Lower bounds from spin-reflection positivity for a C₉H₉ radical with one square in the Hubbard model

The molecule is C₉H₉, with the SMILES [CH2]C=CC=CC1=CC=C1. Its nine carbons, numbered in that order, have one π orbital each, and the nine bonds are 1–2–…–9 and 6–9. The Hamiltonian is H = −t Σ hᵢⱼ + U Σ nᵢ↑nᵢ↓, where hᵢⱼ = Σσ (c†ᵢσ cⱼσ + h.c.) hops along a bond. Here t = 1 and U = 3, so energies are in units of t.

E(M) is the lowest energy of this finite lattice model with nine π electrons and Sᶻ = M, that is, with total spin at least M. We certify these energies and the spin gap.

Bounds are rounded outwards (lower ones down, upper ones up), unless marked ≈. Differences and percentages come from the printed numbers, and errors marked < are rounded up.

Atoms 1, 3, 5, 7 and 9 form one sublattice, against four in the other, and we start from half the difference, M = 1/2. Exchange particles and holes for the down spins, with a sign on one sublattice. A state becomes a 126×126 matrix W, indexed by the occupations a of five up electrons and b of five down holes. H acts as L(W) = TW + WT + D∘W, where T is the spinless hopping, ∘ multiplies entries, and D(a, b) = 15 − 3a·b. The cross term is minus a Gram matrix.

Replacing a Hermitian W by |W| can't raise that term and changes no other, so some lowest state has W₀ ⪰ 0 (Lieb). If W ≻ 0 and L(W) ⪰ eW, then E(1/2) tr(W₀W) = tr(W₀L(W)) ≥ e tr(W₀W). This matrix form of Barta's bound needs only 126×126 factorizations for 15,876 amplitudes. The Hückel levels are ±2.196, ±1.702, ±1.076, ±0.352 and 0. W = 1 has L(W) = 2T, so the lowest five give e ≈ 2×(−5.326) = −10.652. The best determinant found gives −5.10690 and a converged Lanczos vector −5.86736. Errors below are measured from the latter, as shares of the correlation energy between the two, 0.76046.

The matrix exp(−βT) is a projected spin-density-wave state, and multiplying its entries by exp(−gD), a Gutzwiller factor, keeps it positive. With tr W² = 1 and δ = 10⁻⁷ added to the diagonal, the largest e and the Rayleigh quotient bracket E(1/2) (a dash is below −100):

β | g = 0 | g = 0.05 | g = 0.1 | g = 0.2 | g = 0.3
0.3 | [−7.5, −4.2] | [−7.8, −3.8] | [−8.1, −3.5] | [−8.6, −2.7] | [−9.0, −2.1]
0.5 | [−8.8, −5.13] | [−6.75, −4.98] | [−7.1, −4.7] | [−7.7, −4.0] | [−8.3, −3.2]
0.7 | [−31, −5.31] | [−10.4, −5.40] | [−6.49, −5.32] | [−7.1, −4.8] | [−7.8, −4.0]
1.5 | [–, −4.7] | [−39, −5.28] | [−14.9, −5.60] | [−6.70, −5.69] | [−7.0, −5.21]
3 | [–, −4.3] | [−54, −4.99] | [−25, −5.41] | [−13.6, −5.71] | [−11.1, −5.40]
10 | [–, −4.2] | [−88, −4.87] | [−47, −5.29] | [−26, −5.62] | [−18, −5.37]

The best lower bound here, at β = 0.7 and g = 0.1, errs by 82%, and the best upper bound, at β = 3 and g = 0.2, by 21%. The latter state's own lower bound is worse than that of W = 1. Lanczos vectors grown from W = 1 needn't be positive, so δ is tuned for their lower bounds.

steps | least eigenvalue of W | δ | E(1/2) ≥ | error | E(1/2) ≤ | error
4 | −0.02 | 0.1 | −7.19 | 174% | −5.171 | 92%
8 | −0.008 | 0.1 | −6.82 | 125% | −5.777 | 12%
12 | −0.003 | 0.03 | −7.47 | 211% | −5.844 | 3.1%
16 | −0.002 | 0.01 | −7.26 | 183% | −5.8642 | 0.42%
24 | −6×10⁻⁵ | 3×10⁻⁴ | −5.928 | 8.0% | −5.86729 | 0.0092%
32 | −10⁻⁵ | 10⁻⁴ | −5.927 | 7.8% | −5.86736 | <0.002%

After 82 Lanczos steps, W's eigenvalues begin 0.809, 0.328, 0.224, 0.219 and 0.174. With δ = 10⁻⁹ it proves −5.86737 ≤ E(1/2) ≤ −5.86736, in 0.2 s. Other sectors go the same way.

M | size of W | free electrons | E(M) ≥ | E(M) ≤ | E(M) − E(M − 1)
1/2 | 126 | −10.652 | −5.8674 | −5.8673 | –
3/2 | 84 | −9.948 | −5.4208 | −5.4207 | [0.4465, 0.4467]
5/2 | 36 | −7.796 | −4.2371 | −4.2370 | [1.1836, 1.1838]
7/2 | 9 | −4.392 | −2.4360 | −2.4359 | [1.8010, 1.8012]
9/2 | 1 | 0.000 | 0.0000 | 0.0000 | [2.4359, 2.4360]

So the ground state is a doublet, and the lowest state of higher spin is 0.4465 to 0.4467 above it, against 0.704 for free electrons.